Density-matrix conditions for the nonatetraenyl cation in the Pariser–Parr–Pople model

The neutral parent is C₉H₁₁, with the SMILES [CH2]C=CC=CC=CC=C. Its nine carbons, numbered in that order, have one π orbital each, and the eight bonds are 1–2–…–9. The Hamiltonian is H = −t Σ hᵢⱼ + U Σ nᵢ↑nᵢ↓ + Σ Vᵢⱼ(nᵢ − 1)(nⱼ − 1), where hᵢⱼ = Σσ (c†ᵢσ cⱼσ + h.c.) hops along a bond. Here t = 2.4 eV and U = 11.26 eV. The geometry is idealized as flat, with bonds of 1.4 Å and 120° angles; 1–2–3–4, 2–3–4–5, 3–4–5–6, 4–5–6–7, 5–6–7–8 and 6–7–8–9 are trans. The last sum has each pair of atoms once. At r Å apart, Vᵢⱼ is Ohno's form U/√(1 + (Ur/14.4)²) rounded to 0.01 eV, which at the shortest distances gives 7.59 eV at 1.40 Å, 5.25 eV at 2.425 Å and 3.67 eV at 3.704 Å.

We bound E₀, the lowest energy of this finite lattice model with eight π electrons and any spin, by minimizing ⟨H⟩ under conditions that every two-electron density matrix obeys. The dual solutions are verified in interval arithmetic.

Bounds are rounded outwards (lower ones down, upper ones up). Gaps, gains and their percentages come from the printed numbers.

The Hückel levels are ±4.565, ±3.883, ±2.821, ±1.483 and 0 eV, so eight free electrons close a shell below a gap of 1.483 eV. The best determinant found, which breaks spin symmetry with |n↑ − n↓| up to 0.32, gives E₀ ≤ −19.227 eV and a Lanczos vector of spin 0 over 15,876 determinants gives E₀ ≤ −20.420 eV, a correlation energy of 1.193 eV.

Averaged over spin rotations and the symmetry (1↔9, 2↔8, 3↔7, 4↔6), the one- and two-electron density matrices have 906 distinct entries, which fix ⟨H⟩ and are tied by ⟨Σnᵢ⟩ = 8 and ⟨c†c(Σnᵢ − 8)⟩ = 0. Condition D asks for ⟨A†A⟩ ≥ 0 for every combination A of products cc, which gives blocks of 45 singlet and 36 triplet pairs. Alone, it lets all 28 electron pairs take the ground state of two electrons with the one-body terms divided by 7, after the products of charges are expanded. That energy is at least −8.5028 eV for a singlet and −8.5028 eV for a triplet, so E₀ ≥ 153.74 + 28×(−8.5028) = −84.3384 eV. This puts 4.01 electrons in one orbital.

Q does the same for c†c†, and G for c†c less a constant, with 81 charge and 81 spin operators. T1 and T2 ask for ⟨A†A + AA†⟩ ≥ 0 with A made of ccc or of c†cc, in which three-electron terms cancel. Here their terms lie on at most two atoms or on one of the 7 connected triples. Symmetry splits the blocks further.

conditions | largest block | seconds | E₀ ≥ | gap/correlation energy
DQ | 25 | 0.8 | −52.463 | 2686%
DG | 41 | 2.9 | −20.865 | 37%
DQG | 41 | 3.3 | −20.771 | 29%
DQG + T1 | 43 | 4.3 | −20.666 | 21%
DQG + T2 terms within a bond | 41 | 3.2 | −20.771 | 29%
DQG + T2 terms on any two atoms | 113 | 5.8 | −20.695 | 23%
DQG + T1 + T2 | 134 | 8.8 | −20.565 | 12%

The optima found violate the missing conditions by these lowest eigenvalues, for A with a unit vector of coefficients over distinct products of spin orbitals.

optimum | Q (singlet, triplet) | G (charge, spin) | T1 (spin ½, 3/2) | T2 (spin ½, 3/2)
D | −3.0, −2.9 | −12, −12 | −2.9, −0.99 | −7.8, −7.2
DQ | imposed | −3.0, −0.68 | −0.50, −0.50 | −3.0, −0.66
DG | −0.046, −0.0025 | imposed | −0.024, −0.0049 | −0.029, −0.0070
DQG | imposed | imposed | −0.012, −0.0040 | −0.0088, −0.0074
DQG + T1 | imposed | imposed | imposed | −0.0055, −0.0057

A most violated T2 operator at the DQG optimum has 17%, 61% and 22% of its weight on one, two and three atoms. Of the 0.206 eV that T1 and T2 gain together, T1 alone brings 51% and T2 within bonds 0%. Taking one block out of DQG lowers its unrounded bound (in eV) by 27.824 for G's charge block, 0.309 for G's spin block, 0.213 for D's singlets, 0.093 for Q's singlets and 0.026 for D's triplets, and by under 0.001 for Q's triplets. Some of the uncertified optimal moments compare with the symmetry-averaged trial state's as follows.

moment | DQ | DQG | all five | trial state
⟨n₁⟩ | 1.000 | 0.786 | 0.787 | 0.789
⟨n₂⟩ | 1.000 | 0.997 | 1.007 | 1.020
⟨n₃⟩ | 0.992 | 0.815 | 0.807 | 0.789
⟨n₄⟩ | 0.870 | 0.988 | 0.992 | 1.012
⟨n₅⟩ | 0.276 | 0.829 | 0.813 | 0.780
⟨n₁↑n₁↓⟩ | 0.000 | 0.067 | 0.072 | 0.076
⟨n₂↑n₂↓⟩ | 0.000 | 0.192 | 0.203 | 0.212
⟨n₃↑n₃↓⟩ | 0.000 | 0.102 | 0.116 | 0.115
⟨n₄↑n₄↓⟩ | 0.000 | 0.177 | 0.199 | 0.220
⟨n₅↑n₅↓⟩ | 0.000 | 0.107 | 0.120 | 0.122
⟨h₁₂⟩ | 0.00007 | 1.536 | 1.557 | 1.595
⟨h₂₃⟩ | 0.002 | 1.015 | 1.005 | 0.979
⟨h₃₄⟩ | 0.063 | 1.272 | 1.307 | 1.339
⟨h₄₅⟩ | 0.614 | 1.169 | 1.181 | 1.183
⟨S₁·S₂⟩ | 0.000 | −0.342 | −0.345 | −0.354
⟨S₂·S₃⟩ | 0.000 | −0.157 | −0.135 | −0.120
⟨S₃·S₄⟩ | 0.000 | −0.248 | −0.229 | −0.224
⟨S₄·S₅⟩ | 0.000 | −0.213 | −0.186 | −0.164
natural occupation 3 | 1.000 | 1.913 | 1.919 | 1.931
natural occupation 4 | 1.000 | 1.762 | 1.788 | 1.857
natural occupation 5 | 1.000 | 0.210 | 0.186 | 0.129
natural occupation 6 | 1.000 | 0.096 | 0.082 | 0.073

As the electron number N varies, the first three rungs give these lower bounds.

N | best determinant | trial spin | E₀ ≤ | DQ | DG | DQG | last gap/correlation energy
7 | −16.834 | 1/2 | −17.683 | −38.790 | −18.127 | −18.019 | 40%
8 | −19.227 | 0 | −20.420 | −52.463 | −20.865 | −20.771 | 29%
9 | −16.647 | 1/2 | −17.813 | −59.381 | −18.151 | −18.095 | 24%
10 | −7.967 | 0 | −9.160 | −41.203 | −9.800 | −9.511 | 29%
11 | 5.686 | 1/2 | 4.837 | −16.270 | 4.008 | 4.501 | 40%